Order of two Bloch levels at S in an orthorhombic lattice with space group Pmm2

A particle in the infinite continuum has H = −∇² + V, with

V = 0.05 C₁ + 0.05 C₂ − 0.05 C₃ + 0.05 C₄
C₁ = cos z
C₂ = sin z
C₃ = cos x sin z
C₄ = cos y sin z

The coordinates are the phases bᵢ·r of the cell's reciprocal basis, so ∇² = ∂x² + 1.5∂y² + 0.5∂z², with energies in units of ħ²b₁²/2m. Reciprocal vectors G = (h, j, l) have integer entries, and |G|² = h² + 1.5j² + 0.5l².

At Bloch vector k = (1/2, 1/2, 0), sector A is odd under (x, y, z) → (−x, y, z) and (−x, −y, z). Sector B is even under (−x, y, z), and odd under (−x, −y, z). Bound their lowest levels, E_A and E_B, and Δ = E_B − E_A.

Bounds are rounded outwards (lower ones down, upper ones up). Percentages and bounds on Δ come from the printed numbers.

Term by term V ≥ −(0.05×1 + 0.05×1 + 0.05×1 + 0.05×1) = −0.2, and subdividing the cell proves V ≥ v = −0.159.

Sector A has symmetrized waves of kinetic energy 0.625, 1.125, 1.125, …, of which eleven are needed.

function | kinetic energy t | mean square
f₁ = sin(x/2) cos(y/2) | 0.625 | 1/4
f₂ = sin(x/2) cos(y/2) sin z | 1.125 | 1/8
f₃ = sin(x/2) cos(y/2) cos z | 1.125 | 1/8
f₄ = sin(3x/2) cos(y/2) | 2.625 | 1/4
f₅ = sin(x/2) cos(y/2) sin 2z | 2.625 | 1/8
f₆ = sin(x/2) cos(y/2) cos 2z | 2.625 | 1/8
f₇ = sin(3x/2) cos(y/2) sin z | 3.125 | 1/8
f₈ = sin(x/2) cos(3y/2) | 3.625 | 1/4
f₉ = sin(x/2) cos(3y/2) sin z | 4.125 | 1/8
f₁₀ = sin(3x/2) cos(y/2) cos 2z | 4.625 | 1/8
f₁₁ = sin(x/2) cos(3y/2) cos 2z | 5.625 | 1/8

C₁f₁ = f₃
C₂f₁ = f₂
C₃f₁ = −(1/2) f₂ + (1/2) f₇
C₄f₁ = (1/2) f₂ + (1/2) f₉
Vf₁ = 0.1 f₂ + 0.05 f₃ − 0.025 f₇ + 0.025 f₉
C₁f₂ = (1/2) f₅
C₂f₂ = (1/2) f₁ − (1/2) f₆
C₃f₂ = −(1/4) f₁ + (1/4) f₄ + (1/4) f₆ − (1/4) f₁₀
C₄f₂ = (1/4) f₁ − (1/4) f₆ + (1/4) f₈ − (1/4) f₁₁
Vf₂ = 0.05 f₁ − 0.0125 f₄ + 0.025 f₅ − 0.05 f₆ + 0.0125 f₈ + 0.0125 f₁₀ − 0.0125 f₁₁

So f₁ has energy θ = 0.625, and squared couplings (after normalization) w₂ = 0.1²/2 = 0.005, w₃ = 0.05²/2 = 0.00125, w₇ = 0.025²/2 = 0.0003125 and w₉ = 0.025²/2 = 0.0003125. Orthogonal to f₁ and f₂, H ≥ t + v ≥ 1.125 − 0.159 = 0.966. So E = 0.6114 is a lower bound if the Schur complement of H − E on f₁ and f₂ is nonnegative. Each other function lowers that by at most the product of its couplings over t + v − E, which leaves 1/4 × [[a, b], [b, c]], with
a = 0.0136 − 0.00125/0.3546 − 0.0003125/2.3546 − 0.0003125/3.3546 ≥ 0.00984
c = 0.2568 − (11/6400)/1.8546 − (1/6400)/2.8546 − (1/12800)/3.8546 − (1/12800)/4.8546 ≥ 0.25578
b = 0.05
As a > 0 and ac ≥ b², E_A ≥ 0.6114. From above, f₁ + u f₂ has energy (0.625 + 0.1 u + 0.5625 u²)/(1 + 0.5 u²), and u = −0.2 gives E_A ≤ 0.6152.

Sector B starts at t = 0.625, 1.125, 1.125, …, of which nine are needed.

function | t | mean square
g₁ = cos(x/2) sin(y/2) | 0.625 | 1/4
g₂ = cos(x/2) sin(y/2) sin z | 1.125 | 1/8
g₃ = cos(x/2) sin(y/2) cos z | 1.125 | 1/8
g₄ = cos(x/2) sin(y/2) sin 2z | 2.625 | 1/8
g₅ = cos(x/2) sin(y/2) cos 2z | 2.625 | 1/8
g₆ = cos(3x/2) sin(y/2) sin z | 3.125 | 1/8
g₇ = cos(x/2) sin(3y/2) sin z | 4.125 | 1/8
g₈ = cos(3x/2) sin(y/2) sin 2z | 4.625 | 1/8
g₉ = cos(x/2) sin(3y/2) sin 2z | 5.625 | 1/8

C₁g₁ = g₃
C₂g₁ = g₂
C₃g₁ = (1/2) g₂ + (1/2) g₆
C₄g₁ = −(1/2) g₂ + (1/2) g₇
Vg₁ = 0.05 g₃ − 0.025 g₆ + 0.025 g₇
C₁g₃ = (1/2) g₁ + (1/2) g₅
C₂g₃ = (1/2) g₄
C₃g₃ = (1/4) g₄ + (1/4) g₈
C₄g₃ = −(1/4) g₄ + (1/4) g₉
Vg₃ = 0.025 g₁ + 0.025 g₅ − 0.0125 g₈ + 0.0125 g₉

Here θ = 0.625, and w₃ = 0.05²/2 = 0.00125, w₆ = 0.025²/2 = 0.0003125 and w₇ = 0.025²/2 = 0.0003125. Keeping g₁ and g₃, with E = 0.6222 below 1.125 − 0.159:
a = 0.0028 − 0.0003125/2.3438 − 0.0003125/3.3438 ≥ 0.00257
c = 0.2514 − 0.0003125/1.8438 − (1/12800)/3.8438 − (1/12800)/4.8438 ≥ 0.25119
b = 0.025
As a > 0 and ac ≥ b², E_B ≥ 0.6222. From above, g₁ + u g₃ has energy (0.625 + 0.05 u + 0.5625 u²)/(1 + 0.5 u²), and u = −0.1 gives E_B ≤ 0.6226.

So far 0.007 ≤ Δ ≤ 0.0112, which already puts A lower. Now let P project on a sector's n functions of least kinetic energy, listed above or not. Ritz's upper bound ignores the rest. Schur's lower bound keeps the couplings to them, but lowers V to −0.159 among them. Aronszajn's lowers W = V + 0.159 ≥ 0 to WP(PWP)⁻¹PW, and also bounds the second level, which Temple's inequality needs.

sector | n | Ritz (upper) | Schur | Aronszajn | Temple | (upper − best lower)/splitting | time
A | 1 | 0.625 | 0.607 | 0.609 | 0.604 | 164% | 4 ms
A | 3 | 0.61280 | 0.61253 | 0.61253 | 0.61142 | 2.8% | 4 ms
A | 8 | 0.612636 | 0.612540 | 0.612540 | 0.612006 | 0.98% | 4 ms
A | 18 | 0.61254400 | 0.61254398 | 0.61254398 | 0.61254384 | 0.00021% | 5 ms
B | 1 | 0.6250 | 0.6211 | 0.6212 | 0.6195 | 39% | 5 ms
B | 3 | 0.62252 | 0.62228 | 0.62228 | 0.62126 | 2.5% | 5 ms
B | 8 | 0.622387 | 0.622293 | 0.622293 | 0.621763 | 0.96% | 5 ms
B | 18 | 0.62229757 | 0.62229755 | 0.62229755 | 0.62229744 | 0.00021% | 5 ms

Hence 0.00975355 ≤ Δ ≤ 0.00975359, and A is lower. Among all the levels at this k (uncertified), E_A is band 1 and E_B is band 4.

First-order perturbation theory gives Δ = 0, missing the splitting. Second order gives 0.625 − 0.00625/0.5 − 0.0003125/2.5 − 0.0003125/3.5 ≈ 0.612286 for A, which is provably too low, by about 2.6% of |Δ|. For B it gives 0.625 − 0.00125/0.5 − 0.0003125/2.5 − 0.0003125/3.5 ≈ 0.622286, which is provably too low, by about 0.12% of |Δ|.

Against E_B ≈ 0.62229756, at n = 8 the Ritz value, 0.62238673, is 0.00008917 too high and the Schur bound, 0.62229338, is 0.00000418 too low. The omitted part of the state has mean kinetic energy 4.1 and mean potential −0.003 (uncertified), where the bound assumes −0.159. Giving every omitted function the least of their kinetic energies, 3.625, makes the Schur bound 0.62227682, which multiplies its error by 5.0. Using the floor −0.2 instead makes the Schur bound 0.62229222, which multiplies its error by 1.3.